Can He₂H₃⁶⁺ as a piece of the face-centred cubic lattice hold together at any size?

Nuclei 1–5, of charges 1, 2, 2, 1, 1, are fixed at (0,0,1), (0,1,0), (0,1,2), (1,1,1) and (2,2,1), in units of a/√2. An electron in ℝ³, at distances r₁, …, r₅ from them, has H = −½Δ − 1/r₁ − 2/r₂ − 2/r₃ − 1/r₄ − 1/r₅ in atomic units. Does its ground energy E(a), plus the nuclear repulsion, ever fall below He⁺'s −2? If the charges are multiplied by t, below which t* does some size fall under the scaled atom's −2t²?

Bounds are rounded outwards (lower ones down, upper ones up), with coefficients of −1/a² rounded up and sizes after "up to" rounded down. The gap comes from the printed bounds.

The point group Cs makes the sites within {2,3} equivalent. The repulsion is u/a with u = 10/1 + 4/1.41 + 4/1.73 + 1/2, which with exact distances is between 15.6 and 15.7. So He₂H₃⁶⁺ can be bound only where B = a(−2 − E) exceeds u.

Large a. For any vector field F, ‖∇ψ + Fψ‖² ≥ 0 shows that E is above the least value of W = potential + ½div F − ½F². Take F radial, of size Z(1 − r²/(0.5a)²), within 0.5a of each nucleus Z, and zero elsewhere. There the other charges Z′, at distances xa, attract by at most Φ/a + Gr/a², with Φ = Σ Z′/x and G = Σ Z′/(x(x − 0.5)). So W ≥ −Z²/2 − Φ/a − Gr/a² + (Z²r²/2 − 2Zr)/(0.5a)². Minimizing over r leaves −Z²/2 − Φ/a − (2 + 0.25G/Z)²/(0.5a²). Outside, W is harmonic, and it jumps up on leaving a sphere, so it is no lower. With exact distances and Φ and G rounded up, E is above the least of these:
site 1: Φ = 5/1 + 1/2 ≈ 5.5 and G = 5/(1×0.5) + 1/(2×1.5) ≈ 10.34, giving −0.5 − 5.5/a − 42.1/a²;
site 2: Φ = 2/1 + 2/1.41 + 1/1.73 ≈ 4 and G = 2/(1×0.5) + 2/(1.41×0.914) + 1/(1.73×1.23) ≈ 6.02, giving −2 − 4/a − 15.2/a²;
site 4: Φ = 6/1 ≈ 6 and G = 6/(1×0.5) ≈ 12, giving −0.5 − 6/a − 50/a²;
site 5: Φ = 1/1 + 4/1.73 + 1/2 ≈ 3.81 and G = 1/(1×0.5) + 4/(1.73×1.23) + 1/(2×1.5) ≈ 4.21, giving −0.5 − 3.81/a − 18.7/a².

Small a. E rises with a (Lieb–Simon) from the united atom's −24.5, so B ≤ u up to a = 15.6/22.5 ≥ 0.69. Birman–Schwinger floors carry that on. They keep 3 shells of Sturmians a site, and overstate the attraction by giving all later shells the next one's strength, 1/4:
E(0.69) ≥ −8.76 covers a ≤ 15.6/6.76, so up to 2.3.
E(2.3) ≥ −5.3 covers a ≤ 15.6/3.3, so up to 4.7.
From 4.7 on, the large-a formula gives B ≤ 9.6 ≤ 15.6. So no size of this He₂H₃⁶⁺ is bound. With 1 and 2 shells the steps only get to 1.9 and 3.2. It takes 2 steps with 3 shells (30 ms) and 2 steps with 4 shells (60 ms).

Charges times t, at size a/t, have t² times the energy and t³ times the repulsion, so t* = sup B/u. (Below it the cluster beats one atom and bare nuclei, though it may still break up in other ways.) The floors below use 10 shells, or where starred Neumann bracketing with a sphere around each nucleus. Between rows E rises, and a²E lies above its chord, being a minimum of functions linear in a. That gives a ceiling on B throughout the stretch from the row before. The last column, from Gaussians, is uncertified.
a | E ≥ | B ≤ | B ≤, throughout | B ≈
0.25 | −15.11 | 3.28 | 3.78 | 3.27
0.5 | −10.56 | 4.28 | 4.28 | 4.28
0.75 | −8.204 | 4.66 | 4.66 | 4.65
1 | −6.764 | 4.77 | 4.77 | 4.76
1.25 | −5.794 | 4.75 | 4.79 | 4.73
1.5 | −5.104 | 4.66 | 4.75 | 4.63
2 | −4.221 | 4.45 | 4.66 | 4.38
2.5 | −3.735 | 4.34 | 4.46 | 4.18
3 | −3.463 | 4.39 | 4.42 | 4.07
4 | −3.197 | 4.79 | 4.81 | 4.01
5 | −3.086 | 5.43 | 5.43 | 4.00
6 | −3.041 | 6.25 | 6.25 | 4.00
7.5 | −2.771* | 5.79 | 6.26 | 3.99
Beyond 7.5, the large-a formula gives B ≤ 6.03. At a = 1 a Sturmian trial function has E ≤ −6.744, so B reaches 4.74. The ceiling 6.26 comes from 6 ≤ a ≤ 7.5, where B is really about 3.99, so most of the slack there is in the floors. So 4.74/15.7 ≤ t* ≤ 6.26/15.6, or t* is in [0.301, 0.402], a gap of 34% of the lower end.